A moment bootstrap for the t–J model on the rectangular lattice at n = 3/4

Spin-½ electrons move on an infinite two-dimensional lattice, and the operators c are projected so that no site is doubly occupied. The bond vectors, in the lattice basis, are of two types:
  α (chains): (1,0), with t = 1, J = 1.5
  β (between chains): (0,1), with t = 0.8, J = 0.96
Each site has four bonds.

  H = Σ_bonds [−t T_ij + J(S_i·S_j − (1/4) n_i n_j)],

with T_ij = Σ_σ (c†_iσ c_jσ + h.c.), n_i = n_i↑ + n_i↓ and S_i the spin at i. There are n = 3/4 electrons per site, and e is the ground-state energy per site. Which families of operators raise the lower bound on e most?

Bounds on e are rounded outwards (lower ones down, upper ones up), and a tiny safety margin can shift even round values. Gaps and percentages come from the rounded bounds.

For any operators O_a, the matrix ⟨O_a† O_b⟩ is positive semidefinite. The expectation values (moments) of a ground state averaged over the symmetries of H obey this. So the least energy of all symmetric moments that do, and that have the given density, is a lower bound, which a sum of squares certifies. Sites are named by position, so 10 is the site at (1,0). The equation of motion
  [c↑(11), H] = −[c↑(01) + c↑(21)] − 0.8 [c↑(10) + c↑(12)] − 0.375 [n(01) + n(21)] c↑(11) + 0.75([S(01) + S(21)]·σ c(11))↑ + 0.5 n(11) [c↑(01) + c↑(21)] − (S(11)·σ [c(01) + c(21)])↑ − 0.24 [n(10) + n(12)] c↑(11) + 0.48([S(10) + S(12)]·σ c(11))↑ + 0.4 n(11) [c↑(10) + c↑(12)] − 0.8(S(11)·σ [c(10) + c(12)])↑
suggests which O to try, with σ the Pauli matrices.

Positive density matrices on single bonds, kept throughout, give e ≥ −2.1301. At that optimum the amplitudes g = ⟨c†_i↑ c_j↑⟩ around a site have Σg² = 4 × 0.125² ≈ 0.063, within Pauli's limit ⟨n↑⟩(1 − ⟨n↑⟩) = 0.375 × 0.625 ≈ 0.234. Operators are taken from windows: those of radius 0 to 3, counted in bonds, around the site 00 hold 1, 5, 13 and 25 sites. Taking as O every c_i and c†_i in the largest window gains nothing at this precision. That optimum has Σg² = 4 × 0.125² ≈ 0.063. The site is empty, spin up or spin down with probabilities 0.250, 0.375 and 0.375, and Cauchy–Schwarz limits Σg² to 0.250 × 0.375 ≈ 0.094.

Upper bounds come from trial states. Uncorrelated sites, filled at random, have energy −1107/3200. A Fermi sea with one fixed spin direction on each site in a quadrupled cell (a net spin of 0.12 per site, densities that differ by up to 0.71 on equivalent sites) gives e ≤ −0.9098. Separate strips holding 7/8 of the bonds, in matrix-product states of bond dimension 120, give e ≤ −1.2204. A gap is the distance from a lower bound to −1.2204, relative to the energy −1107/3200 + 1.2204 ≈ 0.8745 gained over the uncorrelated sites.

Each round now tries every remaining family and keeps the best. One-site operators fill the window of radius 3, and the others that of radius 2, which has 16 bonds. Here a pair i, j is a bond; l is two bonds from i; ñ_i = n_i − 2/3. Adjoints and all spin components are included. The 5-site ρ is the density matrix of the sites 00 01 10 11 20. Each entry is the rise of the rounded lower bound, in percent of the distance 0.9097 from −2.1301 to the upper bound, and 0 stands for anything under 0.05.
family | new moments at first | round 1 | round 2 | round 3 | round 4
{n_i, S_i, c†_i c_j} | 186 | 13.6 | 0 | 0 | 0
c_i c_j | 44 | 0 | 0 | 0 | 0
ñ_i c_j | 118 | 3.6 | 0.1 | 2.7 | kept
S_i c_j | 178 | 65.4 | 4.8 | kept | kept
S_i S_j | 60 | 25.3 | 0 | 0 | 0
ñ_i c_l | 238 | 0 | 0 | 0.2 | 0.3
S_i c_l | 384 | 0 | 0.6 | 2.7 | 2.4
S_i S_l | 136 | 0 | 0 | 0 | 0.4
5-site ρ | 467 | 67.0 | kept | kept | kept
Once S_i c_j is in, the gain from ñ_i c_j grows from 0.1% to 2.7%. Once S_i c_j is in, the gain from S_i c_l grows from 0.6% to 2.7%. Most of what S_i c_j offered in round 1 is also supplied by 5-site ρ. Most of what S_i S_j offered in round 1 is also supplied by 5-site ρ.

In the ladder each row adds to those above it. The last columns are some uncertified means at one optimum. Sums and limits use their unrounded values.
added | moments | largest matrix | seconds for this solve alone | lower bound | gap | T_ij on α | S_i·S_j on α | n_i n_j on α | T_ij on β | S_i·S_j on β | Σg² | its Cauchy–Schwarz limit
bonds only | 7 | 2 | <0.1 | −2.1301 | 104% | 0.500 | −0.375 | 0.500 | 0.500 | −0.375 | 0.063 | 0.094
c_i | 32 | 25 | <0.1 | −2.1301 | 104% | 0.500 | −0.375 | 0.500 | 0.500 | −0.375 | 0.063 | 0.094
5-site ρ | 499 | 30 | 0.4 | −1.5208 | 34% | 0.331 | −0.229 | 0.550 | 0.338 | −0.246 | 0.028 | 0.094
S_i c_j | 642 | 57 | 0.7 | −1.4767 | 29% | 0.330 | −0.238 | 0.555 | 0.322 | −0.198 | 0.027 | 0.094
ñ_i c_j | 809 | 89 | 1 | −1.4520 | 26% | 0.346 | −0.239 | 0.548 | 0.312 | −0.167 | 0.027 | 0.094
S_i c_l | 1508 | 141 | 7 | −1.4303 | 24% | 0.340 | −0.240 | 0.551 | 0.307 | −0.152 | 0.026 | 0.094
A spin with four neighbours has Σ_j S_i·S_j ≥ −1.5. In the row 'c_i', a site holds a spin with probability 0.750, which allows −1.125, yet the sum is −1.500. The later rows respect this to 0.01.

From the bound −1.4303 after round 4, leaving out S_i c_j costs 0.0815; c_i costs 0.0779; ñ_i c_j costs 0.0222; S_i c_l costs 0.0217; 5-site ρ costs 0.0068.

The gap 0.2099 of the best bound splits among the terms of H by the difference of their uncertified means:
term | coefficient per site | mean in the bound | in the best trial state | part of the gap
T_ij on α bonds | −1 | 0.3398 | 0.2393 | 0.101
S_i·S_j on α bonds | 1.5 | −0.2399 | −0.2121 | 0.042
n_i n_j on α bonds | −0.375 | 0.5509 | 0.5713 | −0.008
T_ij on β bonds | −0.8 | 0.3066 | 0.2753 | 0.025
S_i·S_j on β bonds | 0.96 | −0.1521 | −0.1034 | 0.047
n_i n_j on β bonds | −0.24 | 0.5527 | 0.5389 | 0.003

Result: −1.4303 ≤ e ≤ −1.2204, a gap of 24%. The best mean-field energy found, −0.9098, is too high by 0.3106 to 0.5205.